Two charged anyons with statistics parameter 1/4 in a trap, between two solvable couplings

Two anyons in a plane gain the phase exp(iπα), α = 1/4, on exchange, and their wavefunction vanishes at contact. They have H = ½(p₁² + p₂² + r₁² + r₂²) + V in oscillator units, with V = 1/r at distance r. E is the lowest level with relative angular momentum α and an unexcited centre of mass.

Bounds are rounded outwards (lower ones down, upper ones up), and λ's fraction of the way between the solvable couplings is rounded down. Relative errors come from the printed numbers.

Write the state as f(r) times the free r^(1/4) exp(−r²/4). On f, H = 9/4 + K + V, and means ⟨…⟩ have the weight r^(3/2) exp(−r²/2). Here Krᵏ = k rᵏ − k(k + 1/2) rᵏ⁻². With V = λ/r and ε = E − 9/4, f = Σcₖrᵏ needs k(k + 1/2)cₖ = λcₖ₋₁ + (k − 2 − ε)cₖ₋₂, with c₀ = 1.

At λ = 0, f = 1 has ε = 0.

To end at degree 1 the series needs ε = 1, and then c₁ = (2/3)λ and c₂ = −1/5 + (2/15)λ². The largest zero of c₂, λ² = 3/2, λ ≈ 1.22474, gives the nodeless ground state f ≈ 1 + 0.8165r.

ε(λ) is concave, being a minimum of linear functions, and λ = 1 lies at least 0.81649 of the way from 0 to 1.22474, so ε ≥ 0.81649 ≥ 0.816. The two exact states, used as trial states, give the tangents 1 × 0.95598 ≤ 0.9560 and 1 − 0.22474 × 0.70781 ≤ 0.8410, whose slopes are their means of 1/r. The chord can be rescaled. Give the first problem 0.21 of the relative kinetic energy and 0.099 of the trap, and the second the rest. They use 1.22474(0.79³ × 0.901)^¼ ≈ 0.9999 of λ, so ε ≥ (5/4)√(0.21 × 0.099) + (9/4)√(0.79 × 0.901) − 5/4 ≥ 0.8285.

At λ = 1 itself, take ε = 0.666, the best from a scan, and stop at degree 1, working with exact coefficients and rounding only for display:
f ≈ 1 + (2/3)r
(K + V − 0.666)f ≈ 0.0006667 + 0.2227r.
Both are positive, so Barta gives ε ≥ 0.666.

⟨Krᵏ⟩ = 0 and ⟨r⟩ = μ = √2 Γ(7/4)/Γ(5/4) ≈ 1.433966 give ⟨r²⟩ = 5/2. So Barta's unrounded f has ⟨f²⟩ ≈ 4.0231, mean 0.666 + 0.171936 and variance 0.001354. The second level is 2 at λ = 0, and it rises with λ, so Temple subtracts 0.001354/(2 − 0.837936).

Against the estimate ε ≈ 0.83730816 from 14 powers:
method | ε | relative error
chord | ≥ 0.816 | 2.5%
rescaled chord | ≥ 0.8285 | 1.1%
series of degree 1 | ≥ 0.666 | 20%
Temple | ≥ 0.83677 | 0.064%
better tangent | ≤ 0.8410 | 0.44%
mean of Barta's f | ≤ 0.83794 | 0.075%
Hence 3.08677 ≤ E ≤ 3.08794.